The lowest band of a two-dimensional electron in a reversing magnetic field

H = −∂²/∂x² + (−i∂/∂y − A(x))² acts in the continuum plane. The field B = A′ is 1 for x < 0, −2 for 0 < x < 0.5, 0.5 for 0.5 < x < 2.5 and 1 for x > 2.5, and A(0) = 0. Enclose E, the bottom of the spectrum.

Bounds are rounded outwards (lower ones down, upper ones up), and the least values of G and the parabolas' minima are rounded down. Gaps come from the printed numbers.

Here A = x, −2x, ½x − 1.25 and x − 2.5 in turn. For ψ = e^(iky)f(x), the potential for f is (A − k)², with lowest level E(k). The commutator of the two velocities gives H ≥ −B ≥ −1. Keeping some kinetic energy, H ≥ −0.75∂²/∂x² + ½B, a potential with steps 0.5, −1, 0.25 and 0.5 whose spectrum starts above 0.241.

From above, take f = 35 + 4x − 4x² on −2.5 < x < 3.5, and 0 elsewhere.
x | ∫f² | ∫f′² | ∫Af² | ∫A²f²
−2.5 to 0 | 2875/2 | 1720/3 | −25625/24 | 199375/168
0 to 0.5 | 6361/10 | 8/3 | −19261/60 | 45109/210
0.5 to 2.5 | 9632/5 | 512/3 | −16816/15 | 83168/105
2.5 to 3.5 | 736/5 | 1216/3 | 584/15 | 1696/105
The best k is ⟨A⟩ ≈ −0.5958, with energy 0.2778 + 0.5328 − 0.3550, so E ≤ 0.456.

At k = −0.5, for any continuous F, expanding ∫(f′ + Ff)² ≥ 0 bounds E(k) by the least of G = F′ − F² + (A + 0.5)².
x | F | G | least
below −1 | −0.02 + 0.8x | 1.0496 + 1.032x + 0.36x² | 0.310
−1 to −0.75 | −0.06 + 0.76x | 1.0064 + 1.0912x + 0.4224x² | 0.337
−0.75 to −0.5 | −0.15 + 0.64x | 0.8675 + 1.192x + 0.5904x² | 0.305
−0.5 to −0.25 | −0.19 + 0.56x | 0.7739 + 1.2128x + 0.6864x² | 0.339
−0.25 to 0 | −0.24 + 0.36x | 0.5524 + 1.1728x + 0.8704x² | 0.313
0 to 0.25 | −0.24 + 0.36x | 0.5524 − 1.8272x + 3.8704x² | 0.336
0.25 to 0.5 | −0.24 + 0.36x | 0.5524 − 1.8272x + 3.8704x² | 0.337
0.5 to 0.75 | −0.14 + 0.16x | 0.7029 − 0.7052x + 0.2244x² | 0.300
0.75 to 1 | −0.2 + 0.24x | 0.7625 − 0.654x + 0.1924x² | 0.300
1 to 1.25 | −0.28 + 0.32x | 0.8041 − 0.5708x + 0.1476x² | 0.321
1.25 to 1.5 | −0.33 + 0.36x | 0.8136 − 0.5124x + 0.1204x² | 0.315
1.5 to 1.75 | −0.39 + 0.4x | 0.8104 − 0.438x + 0.09x² | 0.319
1.75 to 2 | −0.46 + 0.44x | 0.7909 − 0.3452x + 0.0564x² | 0.326
2 to 2.25 | −0.54 + 0.48x | 0.7509 − 0.2316x + 0.0196x² | 0.329
2.25 to 2.5 | −0.63 + 0.52x | 0.6856 − 0.0948x − 0.0204x² | 0.321
above 2.5 | −1.58 + 0.9x | 2.4036 − 1.156x + 0.19x² | 0.645
So E(−0.5) ≥ 0.300, against an uncertified estimate of 0.385.

Outside −3.5 ≤ k ≤ 2.5, |A − k| ≥ 2.5 for 0 ≤ x ≤ 2.5. Any zero of A − k then has 2.5 magnetic lengths of uniform field on each side. Cut out with Neumann ends, that oscillator starts above 0.98|B|, and the potential is higher everywhere else, so E(k) ≥ 0.98. In between, E(k) − k² is a minimum of functions linear in k, so it's concave and lies above its chords. Fine step potentials bound E(k) at each node:
k | E(k) ≥ | parabola below E back to the last node (rounded) | its minimum
−3.5 | 0.999 | – | –
−2.6 | 0.999 | k² + 6.1000k + 10.0990 | 0.796 at −3.05
−1.7 | 0.946 | k² + 4.2411k + 5.2659 | 0.769 at −2.12
−0.9 | 0.477 | k² + 2.0138k + 1.4794 | 0.465 at −1.01
−0.7 | 0.403 | k² + 1.2300k + 0.7740 | 0.403 at −0.7
−0.5 | 0.385 | k² + 1.1100k + 0.6900 | 0.381 at −0.56
−0.4 | 0.397 | k² + 1.0200k + 0.6450 | 0.385 at −0.5
0 | 0.560 | k² + 0.8075k + 0.5600 | 0.397 at −0.4
0.4 | 0.778 | k² + 0.1450k + 0.5600 | 0.560 at 0
1.2 | 0.972 | k² − 1.3575k + 1.1610 | 0.700 at 0.68
2.5 | 0.999 | k² − 3.6792k + 3.9471 | 0.562 at 1.84
The weakest stretch, −0.7 to −0.5, gives E ≥ 0.381.

Finite elements at k = −0.537 give E ≤ 0.384448. Adding nodes where the bound is weakest, with each E(k) bounded to five places:
nodes | weakest k | lower | gap/max abs(B) | seconds
2 | −0.50 | −8.1 | 4.2 | 1
4 | 1.16 | −0.8 | 0.59 | 2
7 | −0.46 | 0.346 | 0.019 | 3
11 | −0.56 | 0.3823 | 0.0011 | 4
14 | −0.54 | 0.384401 | 2.4e-5 | 5
With 14 nodes, the parabolas stay above the unrounded upper bound outside [−0.56, −0.53], so any minimizing k lies there.

At k = −0.537, ⟨x⟩ ≈ 0.73, ⟨(A − k)²⟩ ≈ 0.155 and E″ ≈ 1.4, and the regions hold 0.25955, 0.15860, 0.53595 and 0.04590 of the state (uncertified). The band dips at least 0.615 below the bulk Landau level 1.